Building Bazley's bound for ¹A′, ³A′ and ³A″ in LiH₂³⁺ (isosceles triangle with apex angle 30°, R = 1.25 bohr)

Two electrons move in the continuum around fixed nuclei: Li and H(2) are each a distance R from H(1), at an angle of 30°, where R = 1.25. In atomic units Ĥ = h₁ + h₂ + 1/r₁₂, with h = −∇²/2 − 3/r_Li − 1/r_H(1) − 1/r_H(2). Energies omit the nuclear repulsion, 3/0.647 + 1/1.25 + 3/1.25 ≈ 7.84. The point group is Cs, with Li at (0.31, 0, 0), H(1) at (−0.83, −0.50, 0) and H(2) at (−0.10, 0.50, 0). In each of the sectors ¹A′ (totally symmetric), ³A′ and ³A″ (transforming like z), the levels are E₀ ≤ E₁ ≤ …, with each multiplet counted once. Which configurations carry the lower bound on E₀?

Bounds are rounded outwards (lower ones down, upper ones up). Gaps and percentages come from the printed numbers.

The states of h below −0.61 are counted by the eigenvalues above 1 of its Birman–Schwinger kernel. Expanding that in 1950 Sturmians, with a bound on the rest, shows that eigenvalue number 31 is at most 0.932, so there are only 30: 20×a′ + 10×a″. Gaussian orbitals |i⟩ approximate those, and 8×a′ + 4×a″ more, marked °, allow for correlation. Bounds on their residuals prove h ≥ Σ eᵢ|i⟩⟨i| − 0.61(1 − P), where P projects on all 42. These are the main ones used below, with their radius about the centre of charge, their mean inverse distance from each kind of centre (which shows where they sit) and their e:

orbital | √⟨r²⟩ | ⟨1/r_Li⟩ | ⟨1/r_H(1)⟩ | ⟨1/r_H(2)⟩ | e
1a′ | 0.603 | 3.03 | 0.83 | 1.64 | −6.856
2a′ | 1.18 | 1.10 | 1.34 | 1.03 | −3.151
3a′ | 1.23 | 1.05 | 0.83 | 1.27 | −2.848
1a″ | 1.35 | 0.97 | 0.69 | 0.89 | −2.539
4a′ | 1.8 | 0.92 | 0.51 | 0.72 | −2.232
5a′ | 2.1 | 0.64 | 0.73 | 0.61 | −1.511
6a′ | 2.3 | 0.56 | 0.59 | 0.59 | −1.434
2a″ | 2.3 | 0.54 | 0.56 | 0.52 | −1.379
7a′ | 2.7 | 0.51 | 0.55 | 0.47 | −1.359
4a″ | 3.1 | 0.47 | 0.38 | 0.44 | −1.212
10a′ | 3.6 | 0.45 | 0.30 | 0.38 | −1.101
10a″ | 5.4 | 0.28 | 0.24 | 0.26 | −0.707
20a′ | 6.0 | 0.26 | 0.20 | 0.24 | −0.655
11a″° | 3.3 | 0.67 | 0.49 | 0.59 | −0.256
26a′° | 2.2 | 1.90 | 0.68 | 1.14 | 0.212
14a″° | 1.1 | 2.03 | 0.82 | 1.26 | 1.971
28a′° | 1.0 | 3.36 | 0.87 | 1.78 | 2.612

Without repulsion a configuration has its bare energy, the sum of its e. A state with an electron outside P is only known to lie above −6.856 − 0.61 = −7.466, a ceiling on every bound from these orbitals. Bazley's projection restores part of the repulsion: by Cauchy–Schwarz, 1/r₁₂ is at least the operator that is (Q r₁₂ Q)⁻¹ on a set Q of configurations and 0 elsewhere, so that replacement lowers every level. A bound is set either by an eigenvalue of the matrix inside Q or by something left outside. Q starts from the lowest configuration. Each later step adds the lowest one outside if that holds the bound down, and otherwise the one that gains most at that step. The first few give a certificate: with their bare energies D on a diagonal and a rounded matrix M ≥ Q r₁₂ Q, completing squares in D + M⁻¹ − x leaves as many negative ones as there are eigenvalues below x. That is done with the exact M⁻¹ and shown rounded, without terms under 0.0005, and rounding M and x can leave it a little below the table's row for the same configurations. The conclusions use each table's last row, and not these short certificates.

¹A′ has 28·29/2 (a′⊗a′) + 14·15/2 (a″⊗a″) = 511 configurations. From above, 256 correlated Gaussians give −11.9216, which leaves 1.7904 to recover from bare (1a′)².

added to Q | its bare energy | bound set by | E₀ ≥ | recovered
(1a′)² | −6.856 − 6.856 = −13.712 | Q's matrix | −12.288 | 79.5%
1a′ 4a′ | −6.856 − 2.232 = −9.088 | Q's matrix | −12.254 | 81.4%
1a′ 26a′° | −6.856 + 0.212 = −6.644 | Q's matrix | −12.231 | 82.7%
1a′ 2a′ | −6.856 − 3.151 = −10.007 | Q's matrix | −12.213 | 83.7%
1a′ 10a′ | −6.856 − 1.101 = −7.957 | Q's matrix | −12.198 | 84.6%
1a′ 20a′ | −6.856 − 0.655 = −7.511 | Q's matrix | −12.180 | 85.6%
1a′ 28a′° | −6.856 + 2.612 = −4.244 | Q's matrix | −12.171 | 86.1%
all 511 |  | Q's matrix | −12.039 | 93.4%

For the first three, with x = −12.234:

rows of M | rows of M⁻¹, to four decimals | diagonal of D + M⁻¹ − x
0.703  −0.177  −0.110 | 1.4905  0.1856  0.1359 | 0.0125
−0.177  1.612  −0.260 | 0.1856  0.6606  0.1231 | 3.8066
−0.110  −0.260  1.561 | 0.1359  0.1231  0.6707 | 6.2607

The quadratic form is about 6.261(v₃ + 0.022v₁ + 0.020v₂)² + 3.804(v₂ + 0.048v₁)² + 0.0007v₁². Outside Q nothing is below 1a′ 2a′ at −10.007, so E₀ ≥ −12.234, against the table's −12.231.

³A′ has 28·27/2 (a′⊗a′) + 14·13/2 (a″⊗a″) = 469 configurations. From above, 256 correlated Gaussians give −9.1947, which leaves 0.8123 to recover from bare 1a′ 2a′.

added to Q | its bare energy | bound set by | E₀ ≥ | recovered
1a′ 2a′ | −6.856 − 3.151 = −10.007 | 1a′ 3a′ | −9.704 | 37.3%
1a′ 3a′ | −6.856 − 2.848 = −9.704 | Q's matrix | −9.281 | 89.4%
1a′ 7a′ | −6.856 − 1.359 = −8.215 | Q's matrix | −9.272 | 90.5%
2a′ 4a′ | −3.151 − 2.232 = −5.383 | Q's matrix | −9.265 | 91.3%
1a′ 5a′ | −6.856 − 1.511 = −8.367 | Q's matrix | −9.261 | 91.8%
2a′ 26a′° | −3.151 + 0.212 = −2.939 | Q's matrix | −9.258 | 92.2%
1a′ 6a′ | −6.856 − 1.434 = −8.290 | Q's matrix | −9.255 | 92.6%
all 469 |  | Q's matrix | −9.207 | 98.5%

For the first three, with x = −9.273:

rows of M | rows of M⁻¹, to four decimals | diagonal of D + M⁻¹ − x
1.374  −0.052  −0.242 | 0.7407  0.0256  0.0676 | 0.0067
−0.052  1.328  0.066 | 0.0256  0.7548  −0.0166 | 0.3238
−0.242  0.066  2.625 | 0.0676  −0.0166  0.3876 | 1.4456

The quadratic form is about 1.446(v₃ + 0.047v₁ − 0.011v₂)² + 0.324(v₂ + 0.082v₁)² + 0.0014v₁². Outside Q nothing is below 1a′ 4a′ at −9.088, so E₀ ≥ −9.273, against the table's −9.272.

³A″ has 28·14 (a′⊗a″) = 392 configurations. From above, 256 correlated Gaussians give −8.5984, which leaves 0.7966 to recover from bare 1a′ 1a″.

added to Q | its bare energy | bound set by | E₀ ≥ | recovered
1a′ 1a″ | −6.856 − 2.539 = −9.395 | Q's matrix | −8.684 | 89.3%
1a′ 4a″ | −6.856 − 1.212 = −8.068 | Q's matrix | −8.669 | 91.1%
1a″ 4a′ | −2.539 − 2.232 = −4.771 | Q's matrix | −8.663 | 91.9%
1a′ 11a″° | −6.856 − 0.256 = −7.112 | Q's matrix | −8.657 | 92.6%
1a′ 10a″ | −6.856 − 0.707 = −7.563 | Q's matrix | −8.650 | 93.5%
1a′ 14a″° | −6.856 + 1.971 = −4.885 | Q's matrix | −8.645 | 94.2%
1a′ 2a″ | −6.856 − 1.379 = −8.235 | Q's matrix | −8.643 | 94.4%
all 392 |  | Q's matrix | −8.609 | 98.7%

For the first three, with x = −8.664:

rows of M | rows of M⁻¹, to four decimals | diagonal of D + M⁻¹ − x
1.406  −0.358  −0.173 | 0.7414  0.0911  0.0567 | 0.0104
−0.358  2.890  0.036 | 0.0911  0.3573  0.0013 | 0.9533
−0.173  0.036  2.206 | 0.0567  0.0013  0.4577 | 4.3507

The quadratic form is about 4.351(v₃ + 0.013v₁)² + 0.953(v₂ + 0.096v₁)² + 0.0010v₁². Outside Q nothing is below 1a′ 2a″ at −8.235, so E₀ ≥ −8.664, against the table's −8.663.

Taking out of the full Q every configuration with an orbital of one symmetry lowers the bounds by:

orbitals | ¹A′ | ³A′ | ³A″
a′ | 1.673 (to bare (1a′)²) | 0.800 (to bare 1a′ 2a′) | 0.786 (to bare 1a′ 1a″)
a″ | 0.028 | 0.004 | 0.786 (to bare 1a′ 1a″)

The full bounds took 20 s. In the vector that attains each (uncertified), the slack comes from the projected repulsion and from replacing h by e. Those two parts reach from the unrounded bound up to that vector's own true energy, and so need not add up to the gap to the Gaussians' upper bound. That gap is also given relative to the ionization energy (the ion's ground energy, from a separate trial function, less this level's upper bound: −6.854 + 11.921 = 5.067 for ¹A′, −6.854 + 9.194 = 2.340 for ³A′, −6.854 + 8.598 = 1.744 for ³A″).

sector | leading weights | true − projected repulsion | ⟨h₁ + h₂⟩ − bare | gap
¹A′ | (1a′)² 0.984, 1a′ 2a′ 0.0052, 1a′ 4a′ 0.0050 | 1.7108 − 1.5907 = 0.1201 | 0.0109 | 0.1174 (2.3%)
³A′ | 1a′ 2a′ 0.973, 1a′ 3a′ 0.0098, 1a′ 7a′ 0.0047 | 0.7724 − 0.7643 = 0.0081 | 0.0068 | 0.0123 (0.53%)
³A″ | 1a′ 1a″ 0.970, 1a′ 4a″ 0.019, 1a′ 2a″ 0.0043 | 0.7466 − 0.7390 = 0.0076 | 0.0038 | 0.0106 (0.61%)